A lower bound worked in full for HMgF, (4e, 4o)

The model geometry is linear, with these bond lengths in Å: Mg–F 1.76; Mg–H 1.69. H is the Coulomb Hamiltonian of 4 electrons in the 4 natural orbitals of a ¹A₁ CASSCF/def2-TZVP solution, with 9 inner orbitals (7 a₁, 1 b₁, 1 b₂) kept full.

Orbitals (C2v labels; outer means beyond the valence shells):
1 (b₁), 2 (b₂): F 2pπ
3 (b₁), 4 (b₂): outer F pπ

With E_pq = Σ_σ a†_pσ a_qσ, and leaving out the constant energy of the nuclei and inner orbitals, H = Σ h_pq E_pq + ½ Σ (pq|rs)(E_pq E_rs − δ_qr E_ps). The integrals below, rounded to whole millihartrees (mEh), define this finite model, whose lower bounds say nothing about the continuum. Those not related to them by permutation symmetry are zero.
h₁₁ = −2823, h₂₂ = −2823, h₃₃ = −1294, h₄₄ = −1294, h₁₃ = −687, h₂₄ = −687
(11|11) = 819, (22|22) = 819, (33|33) = 640, (44|44) = 640, (11|22) = 741, (11|33) = 699, (11|44) = 643, (22|33) = 643, (22|44) = 699, (33|44) = 585
(12|12) = 39, (13|13) = 193, (14|14) = 19, (23|23) = 19, (24|24) = 193, (34|34) = 27
(11|13) = 250, (11|24) = 223, (12|14) = 14, (12|23) = 14, (12|34) = 28, (13|22) = 223, (13|24) = 155, (13|33) = 216, (13|44) = 195, (14|23) = 19, (14|34) = 11, (22|24) = 250, (23|34) = 11, (24|33) = 195, (24|44) = 216

Enclose its lowest singlet energy E by a trial state and a certificate short enough to check.

Energy bounds are rounded outwards (lower ones down, upper ones up), and floors on eigenvalues and the certificate's constant are rounded down. Gaps come from the printed energies.

The determinant Φ with occupations |2200⟩ has E₀ = 2h₁₁ + 2h₂₂ + (11|11) + (22|22) + 4(11|22) − 2(12|12) = −6768. These orthogonal functions have its spin:
E₃₁E₄₂Φ, with squared norm 4 and coupling to Φ 4(13|24) − 2(14|23) = 582
E₃₁²Φ/2, with coupling to Φ (13|13) = 193, lies −2h₁₁ + 2h₃₃ − (11|11) + (33|33) − 4(11|22) + 4(22|33) + 2(12|12) − 2(23|23) = 2527 above it
E₄₂²Φ/2, with coupling to Φ (24|24) = 193
On Φ and these, H − E₀ has the lower triangle [0; 582, 11512; 193, 564, 2527; 193, 564, 0, 2527]. The coefficients 1, −0.04, −0.07, −0.07 give E ≤ −6768 − 51.0994/1.0162 ≤ −6818.28. Full CI, which is numerically exact, gives E ≤ −6819.952, so the correlation energy E₀ − E is 51.952 mEh.

On 4 electrons, H is a sum over pairs of K = (h + h′)/3 + v, where h and h′ act on the pair's two electrons and v is their repulsion. A singlet has on average 3 singlet and 3 triplet pairs. Each costs at least K's lowest eigenvalue for its spin (the D condition). The normalized pair 11 has 2×(−2823)/3 + 819 = −1063.0, and 12 has (−2823 − 2823)/3 + 741 ± 39. Here are K's blocks, as rounded lower triangles, each with a floor on its eigenvalues that was proved by exact elimination.
Singlet 11, 13, 22, 24, 33, 44: [−1063.0; 29.7, −480.3; 39.0, 19.8, −1063.0; 19.8, 47.0, 29.7, −480.3; 193.0, −18.4, 19.0, 15.6, −222.7; 19.0, 15.6, 193.0, −18.4, 27.0, −222.7] ≥ −1136.6
Singlet 12, 14, 23, 34: [−1102.0; 8.0, −710.3; 8.0, 183.0, −710.3; 174.0, −23.0, −23.0, −250.7] ≥ −1136.7
Triplet 12, 14, 23, 34: [−1180.0; −20.0, −748.3; 20.0, −127.0, −748.3; 136.0, −45.0, 45.0, −304.7] ≥ −1201.3
Triplet 13, 24: [−866.3; 9.0, −866.3] ≥ −875.4
So E ≥ −3×1136.7 − 3×1201.3 = −7014.0, a gap of 374% of the correlation energy.

Holes give the Q condition. The full shell has the Fock elements F₁₁ = −2823 + 819 + 2×741 − 39 + 2×699 − 193 + 2×643 − 19 = 1911, F₂₂ = −2823 + 819 + 2×741 − 39 + 2×643 − 19 + 2×699 − 193 = 1911, F₃₃ = −1294 + 640 + 2×699 − 193 + 2×643 − 19 + 2×585 − 27 = 2961, F₄₄ = −1294 + 640 + 2×643 − 19 + 2×699 − 193 + 2×585 − 27 = 2961, F₁₃ = 590 and F₂₄ = 590, and the energy tr(h + F) = 1510. Its 4 holes have −F for h and the same repulsion, and form 3 singlet and 3 triplet pairs.
Singlet 11, 13, 22, 24, 33, 44: [−455.0; 75.4, −732.0; 39.0, 19.8, −455.0; 19.8, 47.0, 75.4, −732.0; 193.0, 27.3, 19.0, 15.6, −1334.0; 19.0, 15.6, 193.0, 27.3, 27.0, −1334.0] ≥ −1394.7
Singlet 12, 14, 23, 34: [−494.0; 40.3, −962.0; 40.3, 183.0, −962.0; 174.0, 9.3, 9.3, −1362.0] ≥ −1395.6
Triplet 12, 14, 23, 34: [−572.0; 12.3, −1000.0; −12.3, −127.0, −1000.0; 136.0, −12.7, 12.7, −1416.0] ≥ −1438.2
Triplet 13, 24: [−1118.0; 9.0, −1118.0] ≥ −1127.0
So E ≥ 1510 − 3×1395.6 − 3×1438.2 = −6991.4, a gap of 330%.

Subtracting squares first does better. Let γ_pq = ⟨E_pq⟩ and Γ_pq,rs = Σ_στ ⟨a†_pσ a†_qτ a_sτ a_rσ⟩ = Γ_qp,sr = Γ_rs,pq in a real state, so that ⟨H⟩ = Σ h_pq γ_pq + ½ Σ (pr|qs) Γ_pq,rs. ‖B‖² is ⟨B†B⟩ summed over any spin components, and P†_pq = a†_p↑a†_q↓ + a†_q↑a†_p↓ (one term if p = q).
s₁ = ‖E₁₃ + 0.82E₂₄ + 0.15E₃₁ + 0.15E₄₂‖² = 0.0225γ₁₁ + 0.0225γ₂₂ + γ₃₃ + 0.6724γ₄₄ + 1.0225Γ₁₃,₃₁ + 0.6949Γ₂₄,₄₂ + 0.3Γ₁₁,₃₃ + 0.546Γ₁₂,₃₄ + 1.685Γ₁₄,₃₂ + 0.246Γ₂₂,₄₄
s₂ = ‖P†₂₂ + 0.38P†₁₁ + 0.08P†₄₄ + 0.05P†₃₃‖² = 1.1533 − 0.1444γ₁₁ − γ₂₂ − 0.0025γ₃₃ − 0.0064γ₄₄ + 0.0722Γ₁₁,₁₁ + 0.5Γ₂₂,₂₂ + 0.00125Γ₃₃,₃₃ + 0.0032Γ₄₄,₄₄ + 0.38Γ₁₁,₂₂ + 0.019Γ₁₁,₃₃ + 0.0304Γ₁₁,₄₄ + 0.05Γ₂₂,₃₃ + 0.08Γ₂₂,₄₄ + 0.004Γ₃₃,₄₄
s₃ = ‖E₂₁ + 0.74E₄₃ + 0.19E₂₃‖² = γ₁₁ + 0.5837γ₃₃ + 0.38γ₁₃ + Γ₁₂,₂₁ + 0.0361Γ₂₃,₃₂ + 0.5476Γ₃₄,₄₃ + 0.38Γ₁₂,₂₃ + 1.48Γ₁₄,₂₃ + 0.2812Γ₂₃,₃₄
s₄ = ‖P†₂₂ + 0.18P†₂₄ + 0.09P†₁₃ + 0.08P†₄₄‖² = 1.0874 − 0.0081γ₁₁ − 1.0324γ₂₂ − 0.0081γ₃₃ − 0.0388γ₄₄ − 0.3888γ₂₄ + 0.0081Γ₁₃,₁₃ + 0.0081Γ₁₃,₃₁ + 0.5Γ₂₂,₂₂ + 0.0324Γ₂₄,₂₄ + 0.0324Γ₂₄,₄₂ + 0.0032Γ₄₄,₄₄ + 0.18Γ₁₃,₂₂ + 0.0324Γ₁₃,₂₄ + 0.0324Γ₁₃,₄₂ + 0.0144Γ₁₃,₄₄ + 0.36Γ₂₂,₂₄ + 0.08Γ₂₂,₄₄ + 0.0288Γ₂₄,₄₄
s₅ = ‖P†₁₁ + 0.18P†₁₃ + 0.08P†₃₃‖² = 1.0712 − 1.0324γ₁₁ − 0.0388γ₃₃ − 0.3888γ₁₃ + 0.5Γ₁₁,₁₁ + 0.0324Γ₁₃,₁₃ + 0.0324Γ₁₃,₃₁ + 0.0032Γ₃₃,₃₃ + 0.36Γ₁₁,₁₃ + 0.08Γ₁₁,₃₃ + 0.0288Γ₁₃,₃₃
s₆ = ‖E₁₂ + 0.76E₃₄ + 0.44E₁₄‖² = γ₂₂ + 0.7712γ₄₄ + 0.88γ₂₄ + Γ₁₂,₂₁ + 0.1936Γ₁₄,₄₁ + 0.5776Γ₃₄,₄₃ + 0.88Γ₁₂,₄₁ + 1.52Γ₁₄,₂₃ + 0.6688Γ₁₄,₄₃
s₇ = ‖E₂₄ − 0.82E₁₃ + 0.03E₃₁‖² = 0.0009γ₁₁ + 0.6724γ₃₃ + γ₄₄ + 0.6733Γ₁₃,₃₁ + Γ₂₄,₄₂ − 0.0492Γ₁₁,₃₃ + 0.06Γ₁₂,₃₄ − 1.64Γ₁₄,₃₂
s₈ = ‖E₁₄ − 0.34E₁₂ − 0.12E₃₄‖² = 0.1156γ₂₂ + 1.0144γ₄₄ − 0.68γ₂₄ + 0.1156Γ₁₂,₂₁ + Γ₁₄,₄₁ + 0.0144Γ₃₄,₄₃ − 0.68Γ₁₂,₄₁ + 0.0816Γ₁₄,₂₃ − 0.24Γ₁₄,₄₃
s₉ = ‖E₂₃ − 0.19E₂₁ − 0.01E₄₃‖² = 0.0361γ₁₁ + 1.0001γ₃₃ − 0.38γ₁₃ + 0.0361Γ₁₂,₂₁ + Γ₂₃,₃₂ + 0.0001Γ₃₄,₄₃ − 0.38Γ₁₂,₂₃ + 0.0038Γ₁₄,₂₃ − 0.02Γ₂₃,₃₄
s₁₀ = ‖P†₁₁ − 0.39P†₂₂ + 0.07P†₃₃ − 0.01P†₄₄‖² = 1.1571 − γ₁₁ − 0.1521γ₂₂ − 0.0049γ₃₃ − 0.0001γ₄₄ + 0.5Γ₁₁,₁₁ + 0.07605Γ₂₂,₂₂ + 0.00245Γ₃₃,₃₃ + 0.00005Γ₄₄,₄₄ − 0.39Γ₁₁,₂₂ + 0.07Γ₁₁,₃₃ − 0.01Γ₁₁,₄₄ − 0.0273Γ₂₂,₃₃ + 0.0039Γ₂₂,₄₄ − 0.0007Γ₃₃,₄₄

In ⟨H⟩ − 464s₁ − 178s₂ − 151.6s₃ − 157s₄ − 121s₅ − 85.2s₆ − 100.5s₇ − 69s₈ − 59.8s₉ − 78s₁₀, these coefficients change:
constant: −1.1533×178 − 1.0874×157 − 1.0712×121 − 1.1571×78 ≥ −595.88
γ₁₁: −2823 − 0.0225×464 + 0.1444×178 − 151.6 + 0.0081×157 + 1.0324×121 − 0.0009×100.5 − 0.0361×59.8 + 78 ≈ −2757.39
γ₂₂: −2823 − 0.0225×464 + 178 + 1.0324×157 − 85.2 − 0.1156×69 + 0.1521×78 ≈ −2574.67
γ₃₃: −1294 − 464 + 0.0025×178 − 0.5837×151.6 + 0.0081×157 + 0.0388×121 − 0.6724×100.5 − 1.0001×59.8 + 0.0049×78 ≈ −1967.08
γ₄₄: −1294 − 0.6724×464 + 0.0064×178 + 0.0388×157 − 0.7712×85.2 − 100.5 − 1.0144×69 + 0.0001×78 ≈ −1834.95
γ₁₃: −1374 − 0.38×151.6 + 0.3888×121 + 0.38×59.8 ≈ −1361.84
γ₂₄: −1374 + 0.3888×157 − 0.88×85.2 + 0.68×69 ≈ −1341.01
Γ₁₁,₁₁: 409.5 − 0.0722×178 − 0.5×121 − 0.5×78 ≈ 297.15
Γ₁₂,₂₁: 39 − 151.6 − 85.2 − 0.1156×69 − 0.0361×59.8 ≈ −207.94
Γ₁₃,₁₃: 699 − 0.0081×157 − 0.0324×121 ≈ 693.81
Γ₁₃,₃₁: 193 − 1.0225×464 − 0.0081×157 − 0.0324×121 − 0.6733×100.5 ≈ −354.3
Γ₁₄,₄₁: 19 − 0.1936×85.2 − 69 ≈ −66.49
Γ₂₂,₂₂: 409.5 − 0.5×178 − 0.5×157 − 0.07605×78 ≈ 236.07
Γ₂₃,₃₂: 19 − 0.0361×151.6 − 59.8 ≈ −46.27
Γ₂₄,₂₄: 699 − 0.0324×157 ≈ 693.91
Γ₂₄,₄₂: 193 − 0.6949×464 − 0.0324×157 − 100.5 ≈ −235.02
Γ₃₃,₃₃: 320 − 0.00125×178 − 0.0032×121 − 0.00245×78 ≈ 319.2
Γ₃₄,₄₃: 27 − 0.5476×151.6 − 0.5776×85.2 − 0.0144×69 − 0.0001×59.8 ≈ −106.23
Γ₄₄,₄₄: 320 − 0.0032×178 − 0.0032×157 − 0.00005×78 ≈ 318.92
Γ₁₁,₁₃: 500 − 0.36×121 = 456.44
Γ₁₁,₂₂: 39 − 0.38×178 + 0.39×78 = 1.78
Γ₁₁,₃₃: 193 − 0.3×464 − 0.019×178 − 0.08×121 + 0.0492×100.5 − 0.07×78 ≈ 40.22
Γ₁₁,₄₄: 19 − 0.0304×178 + 0.01×78 ≈ 14.37
Γ₁₂,₂₃: 28 − 0.38×151.6 + 0.38×59.8 ≈ −6.88
Γ₁₂,₃₄: 310 − 0.546×464 − 0.06×100.5 ≈ 50.63
Γ₁₂,₄₁: 28 − 0.88×85.2 + 0.68×69 ≈ −0.06
Γ₁₃,₂₂: 28 − 0.18×157 = −0.26
Γ₁₃,₂₄: 56 − 0.0324×157 ≈ 50.91
Γ₁₃,₃₃: 432 − 0.0288×121 ≈ 428.52
Γ₁₃,₄₂: 38 − 0.0324×157 ≈ 32.91
Γ₁₃,₄₄: 22 − 0.0144×157 ≈ 19.74
Γ₁₄,₂₃: 56 − 1.48×151.6 − 1.52×85.2 − 0.0816×69 − 0.0038×59.8 ≈ −303.73
Γ₁₄,₃₂: 310 − 1.685×464 + 1.64×100.5 = −307.02
Γ₁₄,₄₃: 22 − 0.6688×85.2 + 0.24×69 ≈ −18.42
Γ₂₂,₂₄: 500 − 0.36×157 = 443.48
Γ₂₂,₃₃: 19 − 0.05×178 + 0.0273×78 ≈ 12.23
Γ₂₂,₄₄: 193 − 0.246×464 − 0.08×178 − 0.08×157 − 0.0039×78 ≈ 51.75
Γ₂₃,₃₄: 22 − 0.2812×151.6 + 0.02×59.8 ≈ −19.43
Γ₂₄,₄₄: 432 − 0.0288×157 ≈ 427.48
Γ₃₃,₄₄: 27 − 0.004×178 + 0.0007×78 ≈ 26.34
Sharing each, unrounded, among its equal moments gives new integrals, and a new K.
Singlet 11, 13, 22, 24, 33, 44: [−1243.97; 1.76, −1235.31; 1.78, −0.18, −1244.31; 19.80, 41.91, −2.49, −1010.98; 40.22, −17.98, 12.23, 15.56, −672.99; 14.37, 13.96, 51.75, −13.81, 26.34, −585.46] ≥ −1248.64
Singlet 12, 14, 23, 34: [−1244.29; −0.53, −954.28; −7.42, −305.37, −917.19; 44.31, −41.18, −38.22, −788.57] ≥ −1248.64
Triplet 12, 14, 23, 34: [−828.42; −0.47, −821.29; 0.53, 1.65, −824.64; 6.31, −22.76, 18.79, −576.12] ≥ −828.58
Triplet 13, 24: [−526.72; 9.00, −540.94] ≥ −545.30
So E ≥ −595.88 − 3×1248.64 − 3×828.58 = −6827.54, a gap of 15%, and with the short trial state −6827.54 ≤ E ≤ −6818.28.

What each square buys, with the weights optimized afresh each time:
square | E ≥ with those up to it | E ≥ with all but it
s₁ | −6925.9 | −6948.8
s₂ | −6904.5 | −6900.4
s₃ | −6873.8 | −6885.0
s₄ | −6845.4 | −6836.5
s₅ | −6839.2 | −6835.5
s₆ | −6830.0 | −6839.2
s₇ | −6829.5 | −6829.0
s₈ | −6828.3 | −6829.1
s₉ | −6828.0 | −6828.3
s₁₀ | −6827.4 | −6828.0

A semidefinite program over all squares of aa, a†a† and a†a (DQG) certifies −6820.496 (a gap of 1.0%, in 0.06 s). Adding T1 and T2′, the sums of two squares of cubic operators whose three-electron terms cancel, gives −6820.062 (a gap of 0.21%, in 0.1 s).